The fourth electron miniband of a GaAs/AlGaAs superlattice with eight layers in 17 nm

At zero in-plane momentum, an electron's envelope u(z) has H = −(d/dz) p (d/dz) + V, with p = (38.1/m) meV nm² for a relative mass m. These model layers repeat without end:

layer | material | d (nm) | V (meV) | m
1 | Al0.4Ga0.6As | 1.2 | 330 | 0.1
2 | GaAs | 2.5 | 0 | 0.067
3 | Al0.4Ga0.6As | 2.5 | 330 | 0.1
4 | GaAs | 2 | 0 | 0.067
5 | Al0.4Ga0.6As | 0.8 | 330 | 0.1
6 | GaAs | 3 | 0 | 0.067
7 | Al0.4Ga0.6As | 2 | 330 | 0.1
8 | GaAs | 3 | 0 | 0.067

Enclose miniband 4 for all Bloch vectors, in meV.

All bounds are rounded outwards (lower ones down, upper ones up). Widths, gaps and percentages come from the printed bounds.

A free (Neumann) cut lets u jump, so it can only lower the levels. A hard (Dirichlet) one forces u = 0, and can only raise them. Neither leaves any dependence on the Bloch vector. Cutting all eight interfaces leaves boxes with levels V + p(jπ/d)², from j = 0 if free and j = 1 if hard. Here p ≈ 381.0, 568.66, 381.0, 568.66, 381.0, 568.66, 381.0, 568.66 and pπ²/d² ≈ 2611, 898.0, 601.7, 1403, 5875, 623.6, 940.1, 623.6. Rounded outwards, the free levels start 0, 0, 0, 0, 330 and the hard ones 624, 624, 898, 932, 1271.

Cutting through the middles of layers 1, 3, 5 and 7 leaves four wells.

between layers | lowest free levels ≥ | lowest hard levels ≤
1 and 3 | 115.4, 518.3 | 270.5, 1121.8
3 and 5 | 125.2, 626.2 | 386.9, 1557.8
5 and 7 | 84.5, 470.6 | 255.4, 1062.0
7 and 1 | 94.2, 460.9 | 231.7, 970.9

Sorted, these put miniband 4 in [125.2, 386.9] and miniband 5 above 460.9, which proves a gap between them.

Each level is certified by a count. A layer's solution with end values u and w gives ⟨H − E⟩ = a(u² + w²) − 2buw, where q = √(|E − V|/p), a = pq cot qd and b = pq/sin qd (hyperbolic if E < V). Adding these forms gives an exact Schur complement, a cyclic matrix in which neighbouring interfaces couple by −b (the last by +b if u is antiperiodic). So the levels below E number Σ ⌊qd/π⌋, over layers with E > V, plus that matrix's negative pivots (Wittrick–Williams).

By Floquet theory the bottom of miniband 4 is the fourth antiperiodic level. At E = 267.7, with p and q unrounded in the later columns:

layer | E − V | q | qd | a | b
1 | −62.3 | 0.4044 | 0.485 | 342.04 | 305.37
2 | 267.7 | 0.6861 | 1.715 | −56.77 | 394.27
3 | −62.3 | 0.4044 | 1.011 | 201.09 | 129.23
4 | 267.7 | 0.6861 | 1.372 | 78.51 | 397.99
5 | −62.3 | 0.4044 | 0.323 | 492.75 | 468.04
6 | 267.7 | 0.6861 | 2.058 | −206.89 | 441.62
7 | −62.3 | 0.4044 | 0.809 | 230.33 | 171.22
8 | 267.7 | 0.6861 | 2.058 | −206.89 | 441.62

From the interface before layer 1, the diagonal is 135.15, 285.27, 144.32, 279.60, 571.26, 285.86, 23.44, 23.44 and the corner entry 441.62. These rounded entries have pivots 135, −405, 528, 248, −67.4, 3534, −31.7, 1.8, of the same signs as the exact ones, so the count is 0 + 3 = 3 and the bottom is above 267.7.

The top of miniband 4 is the fourth periodic level. At E = 291.5:

layer | E − V | q | qd | a | b
1 | −38.5 | 0.3179 | 0.381 | 332.75 | 309.93
2 | 291.5 | 0.7160 | 1.790 | −90.67 | 417.11
3 | −38.5 | 0.3179 | 0.795 | 183.21 | 137.47
4 | 291.5 | 0.7160 | 1.432 | 56.90 | 411.10
5 | −38.5 | 0.3179 | 0.254 | 486.47 | 471.16
6 | 291.5 | 0.7160 | 2.148 | −265.07 | 485.82
7 | −38.5 | 0.3179 | 0.636 | 215.50 | 178.25
8 | 291.5 | 0.7160 | 2.148 | −265.07 | 485.82

From the interface before layer 1, the diagonal is 67.68, 242.08, 92.54, 240.11, 543.37, 221.40, −49.57, −49.57 and the corner entry −485.82. These rounded entries have pivots 67.7, −1177, 240, 161, −503, 663, −406, −0.85, of the same signs as the exact ones, so the count is 0 + 4 = 4 and the top is below 291.5.

Bisecting on the same count gives the levels for each choice of cut:

cut at | bottom ≥ | top ≤ | excess over the last row's width | time
every interface | 0 | 932 | 3818% | –
every barrier | 125.2 | 386.9 | 1000% | 0.5 s
middle of layer 1 only | 267.5 | 293.4 | 8.9% | 0.1 s on average
middle of layer 2 only | 236 | 508 | 1043% | –
middle of layer 3 only | 248.1 | 302.2 | 127% | –
middle of layer 4 only | 243 | 507 | 1010% | –
middle of layer 5 only | 221 | 328 | 350% | –
middle of layer 6 only | 223 | 487 | 1010% | –
middle of layer 7 only | 257.9 | 297.2 | 65% | –
middle of layer 8 only | 233 | 502 | 1031% | –
no cut | 267.70 | 291.49 | – | 82 ms

The free cut in layer 5 loses about 47 at the bottom. Adding γu² just after it and subtracting γu² just before it changes nothing in the uncut crystal, but makes the bound 250.94 at γ = −460, 267.70 at γ = −910 and 253.51 at γ = −1800 meV nm. These γ are chosen from the uncut crystal's edge state, as about half, once and twice its p(du/dz)/u ≈ −913 there.

With no cut, the bottom is also at most 267.71 and the top at least 291.48, so the width lies in [23.77, 23.79]. Miniband 3 ends in [219.43, 219.44], so the gap below lies in [48.26, 48.28]. Miniband 5 starts in [507.13, 507.14], so the gap above lies in [215.64, 215.66].